Moment hierarchy for the spin-1 Heisenberg model on the J₁–J₂–J₃ triangular lattice, J = (1, −0.5, 0.5)

Spins 1 sit on the infinite J₁–J₂–J₃ triangular lattice. Its 2D cell has one site (A), and A(1,0) is A shifted by (1,0) cells. Each cell's nine bonds form three symmetry classes:
class 1, J₁ = 1: A–A(1,0), A–A(0,1), A–A(1,−1) (first neighbours, making a connected net)
class 2, J₂ = −0.5: A–A(1,1), A–A(2,−1), A–A(1,−2) (second neighbours, making separate nets)
class 3, J₃ = 0.5: A–A(2,0), A–A(0,2), A–A(2,−2) (third neighbours, making separate nets)
H = Σ J Sᵢ·Sⱼ counts each bond once, with ħ = 1. Bound the ground-state energy per site, e.

Bounds and proved ranges are rounded outwards (lower ends down, upper ends up), and a tiny safety margin can shift even round values. Gaps and percentages come from the printed numbers.

Let c₁, c₂, c₃ be the means of ⟨S·S⟩ over each class. Then e = 3c₁ − 1.5 c₂ + 1.5 c₃. Adding angular momenta shows −c₂ ≥ −1 on a bond, 3c₃ ≥ −3 on a triangle (A, A(2,0), A(0,2)) and 9c₁ + 3c₂ + 3c₃ ≥ −6 on a 6-site simplex (A, A(1,0), A(−1,0), A(0,−1), A(1,−1), A(1,−2)). Multiplying by 2.5, 1/6 and 1/3 and summing gives e ≥ −5.0000.

Any state bounds e from above. These repeat a unit along the given cell vectors, perhaps with commuting or disjoint gates on top, so that interval arithmetic can evaluate them on the infinite lattice.
optimized unit | repeated by | e ≤
three unentangled spins | (1,1) (1,−2) | −3.75 + 10⁻⁶
three spins with 27 commuting gates exp(−iθSᶻSᶻ), one a bond, in local axes | (1,1) (1,−2) | −3.9158
one 10-site and one 8-site cluster | (4,−2) (1,4) | −3.8357
one 10-site and one 8-site cluster joined by six 3-site gates | (3,0) (3,−6) | −3.8813

The matrix ⟨P†Q⟩ over any list of operators is positive semidefinite in every state. A ground state averaged over symmetries keeps its energy, so entries can be equated under translations and 12 point operations, and many vanish or coincide by spin symmetries and time reversal. Optimizing over the remaining entries, or moments, is a semidefinite program, whose dual certificate is verified in interval arithmetic. The list is centred on A, with 1 included, and reach is the sum of an operator's sites' distances from the centre, in bonds. For example, with A, A(1,0), A(1,1) as sites 0 to 2, the matrix's real part, summed over components, includes
P \ Q | S₀ | S₁ | S₂ | iS₀×S₁ | iS₀×S₂
S₀ | 2 | c₁ | c₂ | −c₁ | −c₂
S₁ | c₁ | 2 | c₁ | c₁ | 0
S₂ | c₂ | c₁ | 2 | 0 | c₂
iS₀×S₁ | −c₁ | c₁ | 0 | 4 − c₁ − ⟨(S₀·S₁)²⟩ | 2c₁ − Re⟨(S₀·S₁)(S₀·S₂)⟩
iS₀×S₂ | −c₂ | 0 | c₂ | 2c₁ − Re⟨(S₀·S₁)(S₀·S₂)⟩ | 4 − c₂ − ⟨(S₀·S₂)²⟩

rung | operators added (how many) | moments | e ≥ | relative gap to −3.9158 | uncertified c₁, c₂, c₃ | seconds
1 | Sᵢ to reach 1 (19) | 8 | −7.5001 | 92% | −1.00, 2.00, −1.00 | <0.1
2 | Sᵢ to reach 3 (127) | 48 | −7.5001 | 92% | −1.00, 2.00, −1.00 | <0.1
3 | Sᵢ·Sⱼ on bonds to reach 3 (243) | 431 | −7.5001 | 92% | −1.00, 2.00, −1.00 | 0.8
4 | Sᵢ×Sⱼ on bonds to reach 2 (99) | 610 | −4.0560 | 3.6% | −0.60, 0.97, −0.54 | 2
5 | rank-2 SᵢSⱼ on bonds to reach 3 (243) | 1071 | −4.0560 | 3.6% | −0.60, 0.97, −0.54 | 4
6 | products of spins two steps apart to reach 2 (342) | 2945 | −4.0188 | 2.6% | −0.59, 0.97, −0.53 | 24
Rank 2 is the symmetric traceless part of the tensor product, and pairs two steps apart get all three products. The levels of a bond require −c₂ ≥ −1, but rungs 1, 2 and 3 have −2.00, −2.00 and −2.00. Rung 4 has −0.97.

Starting from rung 5's −4.0560, each group of operators is either dropped or extended by one shell, and the extensions' gains were used to choose rung 6:
operators | e ≥ if dropped | next reach (how many) | moments | e ≥ if extended
Sᵢ | −5.3875 | 4 (217) | 1103 | −4.0494
Sᵢ·Sⱼ on bonds | −5.7212 | 4 (417) | 1350 | −4.0560
Sᵢ×Sⱼ on bonds | −7.5001 | 3 (243) | 1071 | −4.0494
rank-2 SᵢSⱼ on bonds | −4.0560 | 4 (417) | 1901 | −4.0560
products of spins two steps apart | absent | 2 (342) | 2945 | −4.0188
Dropping Sᵢ×Sⱼ on bonds costs most, 3.4441 or 2457% of that rung's gap. Of the extensions that were run, that of products of spins two steps apart gains most, 0.0372 or 27% of that rung's gap.

Rung 6 raises the −5.0000 worked out above to −4.0188, with a separate certificate that isn't printed. So −4.0188 ≤ e ≤ −3.9158, which is 0.1658 to 0.2688 below the unentangled state's −3.75. Minimizing and maximizing a mean under rung 5 and e ≤ −3.9158 bounds it too.
symmetry-averaged mean | rung 6, uncertified | best trial state | proved range
c₁ | −0.590 | −0.559 | −0.638 to −0.519
c₂ | 0.968 | 0.975 | ≥ 0.879
c₃ | −0.532 | −0.518 | −0.614 to −0.421
S·S on A–A(2,1) (2 steps) | −0.470 | not run | −0.563 to −0.341
S·S on A–A(3,0) (2 steps) | 0.934 | not run | ≥ 0.756
S·S on A–A(3,2) (3 steps) | −0.466 | not run | −0.606 to −0.227
S·S on A–A(4,1) (3 steps) | 0.930 | not run | not run
S·S on A–A(4,3) (4 steps) | −0.491 | not run | not run

At other values of J₂, rung 5 and a state with commuting gates, its repeating unit and angles chosen afresh for each row, give these bounds, beside the rung's uncertified means:
J₂ | e ≥ | e ≤ | relative gap | c₁ | c₂ | c₃ | S·S on A–A(2,1)
−1.1 | −5.8138 | −5.6810 | 2.3% | −0.59 | 0.98 | −0.54 | −0.49
−0.9 | −5.2254 | −5.0909 | 2.6% | −0.59 | 0.98 | −0.54 | −0.49
−0.7 | −4.6392 | −4.5023 | 3.0% | −0.59 | 0.97 | −0.54 | −0.48
−0.3 | −3.4768 | −3.3320 | 4.3% | −0.60 | 0.96 | −0.54 | −0.47
−0.1 | −2.9039 | −2.7518 | 5.5% | −0.61 | 0.95 | −0.53 | −0.45
0.3 | −1.8113 | −1.6098 | 13% | −0.59 | 0.80 | −0.50 | −0.28